Free energy of a spin-1/2 Heisenberg cluster on a ring of 10

Quantum spins a, b, c, d, e, f, g, h, i, j of size 1/2 have H = ΣJ S·S′ = a·b + c·d + e·f + g·h + i·j − (a·j + b·c + d·e + f·g + h·i). With ħ and Boltzmann's constant 1, bound F = −T ln Z at T = 1/2.

Bounds are rounded outwards (lower ones down, upper ones up), and the gaps between them come from the printed numbers.

There are 2¹⁰ = 1024 states. With X = S(S + 1) = 3/4, the means mₙ of Hⁿ over them are m₁ = 0, m₂ = ΣJ²XX′/3 = (5×(3/4)² + 5×(3/4)²)/3 = 15/8 and, with no triangles, m₃ = −ΣJ³XX′/6 = −(5×(3/4)² − 5×(3/4)²)/6 = 0. Exact integer traces give the next ones as 75/8, 0, 8985/128, 0.

Adding angular momenta, a·b ≥ −3/4, −a·j ≥ −1/4, −b·c ≥ −1/4, c·d ≥ −3/4, −d·e ≥ −1/4, e·f ≥ −3/4, −f·g ≥ −1/4, g·h ≥ −3/4, −h·i ≥ −1/4 and i·j ≥ −3/4, so H ≥ −5. Likewise a·b ≤ 1/4, −a·j ≤ 3/4, −b·c ≤ 3/4, c·d ≤ 1/4, −d·e ≤ 3/4, e·f ≤ 1/4, −f·g ≤ 3/4, g·h ≤ 1/4, −h·i ≤ 3/4 and i·j ≤ 1/4, so H ≤ 5.

Z/1024 is the mean over the spectrum of φ(x) = exp(−2x), whose derivatives alternate in sign. A Gauss, Radau or Lobatto rule replaces the spectrum by a few weighted nodes with the same first K moments. It fixes none, one or both of those two ends as nodes, and the others are the roots of an orthogonal polynomial. By Hermite's remainder it overestimates Z if it has a node at −5, and otherwise underestimates it.
K = 2: Radau gives (3/43) φ(−5) + (40/43) φ(3/8) ≈ 1537 + 0.4, so F ≥ −7.135.
   Radau gives (40/43) φ(−3/8) + (3/43) φ(5) ≈ 1.969 + 3×10⁻⁶, so F ≤ −3.804.
K = 3: Lobatto gives (3/80) φ(−5) + (37/40) φ(0) + (3/80) φ(5) ≈ 826.0 + 0.9 + 2×10⁻⁶, so F ≥ −6.825.
   Gauss, from the roots of 8x² − 15, gives 0.5000 φ(−√30/4) + 0.5000 φ(√30/4) ≈ 7.733 + 0.032, so F ≤ −4.490.
K = 4: Radau, from the roots of 37x² − 25x − 60, gives (5/528) φ(−5) + 0.6043 φ((25 − √9505)/74) + 0.3862 φ((25 + √9505)/74) ≈ 208.6 + 4.3 + 0.01, so F ≥ −6.147.
   Radau, from the roots of 37x² + 25x − 60, gives 0.3862 φ(−1.655) + 0.6043 φ(0.9796) + (5/528) φ(5) ≈ 10.58 + 0.09 + 4×10⁻⁷, so F ≤ −4.649.
K = 5: Lobatto, from the roots of 37x² − 60, gives (15/2768) φ(−5) + 0.4946 φ(−2√555/37) + 0.4946 φ(2√555/37) + (15/2768) φ(5) ≈ 119.4 + 6.3 + 0.04 + 2×10⁻⁷, so F ≥ −5.883.
   Gauss, from the roots of x³ − 5x, gives 0.1875 φ(−√5) + (5/8) φ(0) + 0.1875 φ(√5) ≈ 16.41 + 0.63 + 0.002, so F ≤ −4.883.
K = 6: Radau, from the roots of 8000x³ − 7363x² − 35025x + 11940, gives 0.0018712 φ(−5) + 0.27545 φ(−1.862) + 0.58824 φ(0.3264) + 0.13444 φ(2.456) ≈ 41.22 + 11.41 + 0.31 + 0.001, so F ≥ −5.451.
   Radau, from the roots of 8000x³ + 7363x² − 35025x − 11940, gives 0.13444 φ(−2.4557) + 0.58824 φ(−0.3264) + 0.27545 φ(1.862) + 0.0018712 φ(5) ≈ 18.26 + 1.13 + 0.01 + 8×10⁻⁸, so F ≤ −4.948.

Twenty traces took 0.4 s. Gaps are relative to −T ln 1024 − F, which is 1.60 at the last row's midpoint, and some odd K are skipped.
K | F ≥ | F ≤ | gap
6 | −5.451 | −4.948 | 31%
7 | −5.300 | −5.021 | 17%
8 | −5.147 | −5.042 | 6.6%
9 | −5.108 | −5.060 | 3.0%
10 | −5.080 | −5.064 | 1.0%
12 | −5.0707 | −5.0689 | 0.11%
14 | −5.06965 | −5.06950 | 0.0094%
16 | −5.0695568 | −5.0695487 | 0.00051%
18 | −5.06955160 | −5.06955128 | 2.0×10⁻⁵%
For the lower bound at K = 6, the floor −4.13 from a certified diagonalization gives −5.236.

The susceptibility has χT = tr M²e^(−H/T)/Z, with M = ΣSᶻ. The same rules bound that trace, on the spectrum weighted by M², and it is divided by the opposite bound on Z. The mean of M² over all states is ΣX/3 = 5/2, that of M²H is (2/9)ΣJXX′ = 0, and higher powers of H give 55/16, 0, 405/32, 0. With K = 12:
T | F ≥ | F ≤ | χT ≥ | χT ≤
2 | −14.326 | −14.325 | 2.351 | 2.352
1 | −7.826 | −7.825 | 1.986 | 1.987
1/2 | −5.071 | −5.068 | 1.158 | 1.164
1/4 | −4.37 | −4.19 | 0.16 | 0.57
1/8 | −4.64 | −3.94 | 0.0001 | no useful bound